Driven Jaynes–Cummings model with a Stark term and a Kerr term: lowest level of a sector

A doublet (σz = ±1, σ₊ = σ₋† = |↑⟩⟨↓|) couples to an untruncated oscillator a. In units of a's quantum,
H = a†a + 0.25σz + 0.1σz a†a + 0.1a†²a² + 1.5(aσ₊ + a†σ₋) + (σ₊ + σ₋).
Enclose the lowest energy E among the states that H connects to |0,↓⟩ (no quanta).

Bounds are rounded outwards (lower ones down, upper ones up). Gaps, misses and percentage errors come from the printed numbers.

aσ₊ annihilates |0,↓⟩, and σ₊ and a†σ₋ alternately generate |0,↓⟩, |0,↑⟩, |1,↓⟩, |1,↑⟩, |2,↓⟩, …. In this chain d(n) = ⟨n|H|n⟩ and β(n) = ⟨n−1|H|n⟩², counting sites from 0.
|j,↓⟩: d(2j) = j − 0.25 − 0.1j + 0.1j(j−1) = 0.1j² + 0.8j − 0.25, β(2j) = 2.25j.
|j,↑⟩: d(2j+1) = j + 0.25 + 0.1j + 0.1j(j−1) = 0.1j² + j + 0.25, β(2j+1) = 1.
Thus d = −0.25, 0.25, 0.65, 1.35, 1.75, 2.65, 3.05, 4.15, … and β = 0, 1, 2.25, 1, 4.5, 1, 6.75, 1, ….

For any weight q > 0, a link can lower the energy by at most qψ(n)² + (β/q)ψ(n−1)², by a completed square. So H ≥ diag R, with R(n) = d(n) − q(n) − β(n+1)/q(n+1) and q(0) = 0. The weights q(2j) = 1.2j and q(2j+1) = 0.625 give
R(2j) = 0.1j² + 0.8j − 0.25 − 1.2j − 1.6 = 0.1j² − 0.4j − 1.85,
R(2j+1) = 0.1j² + j + 0.25 − 0.625 − 1.875 = 0.1j² + j − 2.25.
So R = −1.85, −2.25, −2.15, −1.15, −2.25, … and E ≥ R(1) = −2.25.

Now keep sites 0 to 7 exact. For the tail, q(2j) = 1.25j and q(2j+1) = 1.25 give
R(2j) = 0.1j² + 0.8j − 0.25 − 1.25j − 0.8 = 0.1j² − 0.45j − 1.05,
R(2j+1) = 0.1j² + j + 0.25 − 1.25 − 1.8 = 0.1j² + j − 2.8.
Beyond site 7, R(n) ≥ R(8) = −1.25 ≥ x = −1.718, so there the pivots of H − x, eliminated inwards by p(n) = d(n) − x − β(n+1)/p(n+1), are at least q(n). From q(8) = 5, rounding down:
p(7): 5.868 − 9/5 → 4.068
p(6): 4.768 − 1/4.068 → 4.522
p(5): 4.368 − 6.75/4.522 → 2.875
p(4): 3.468 − 1/2.875 → 3.12
p(3): 3.068 − 4.5/3.12 → 1.625
p(2): 2.368 − 1/1.625 → 1.752
p(1): 1.968 − 2.25/1.752 → 0.683
p(0): 1.468 − 1/0.683 → 0.003
All are positive, so E ≥ −1.718. The state ψ = (34, −50, 43, −26, 18, −6, 3, −1) has Σψ² = 6551 and Σdψ² = −289 + 625 + 1201.85 + 912.6 + 567 + 95.4 + 27.45 + 4.15 = 3144.45, and the links subtract 2(1700√1 + 2150√2.25 + 1118√1 + 468√4.5 + 108√1 + 18√6.75 + 3√1) ≥ 14387, so ⟨H⟩ ≤ (3144.45 − 14387)/6551 ≤ −1.716.

The coupling lowers the level by S = d(0) − E ≈ 1.47. Each row is a separate certificate, whose pivots keep more digits than the worked ones.
last site kept | lower (pivots) | upper (chain cut there) | gap/S | time
1 | −2.10 | −1.03 | 0.73 | 3 ms
2 | −1.79 | −1.54 | 0.17 | 3 ms
4 | −1.746 | −1.702 | 0.030 | 3 ms
6 | −1.7182 | −1.7163 | 0.0013 | 3 ms
9 | −1.71673591 | −1.71673490 | 6.9e-7 | 4 ms
11 | −1.7167356515 | −1.7167356485 | 2.0e-9 | 3 ms

The bound −2.25 misses by 36% of S, of which 43% is ⟨R⟩ − R(1) and 57% the dropped squares. Uncertified, ⟨a†a⟩ ≈ 0.501 and ⟨σz⟩ ≈ −0.015.

Second-order perturbation theory about site 0 gives −0.25 − 1/0.5 ≈ −2.250, which is too low by 36% of S. Fourth order adds (1/0.5²)(1/0.5 − 2.25/0.9) ≈ −2.000, and the sum, −4.250, is too low by 172% of S.

With the couplings scaled by λ, new round weights, and the miss and S taken from each row's upper bound:
λ | bound from the least R | E | its miss/S
0.25 | −0.4375 | [−0.3786, −0.3785] | 46%
0.5 | −0.850 | [−0.731, −0.730] | 25%
1.5 | −4.03 | [−2.92, −2.91] | 42%
2 | −6.25 | [−4.29, −4.28] | 49%
3 | −10.75 | [−7.47, −7.46] | 46%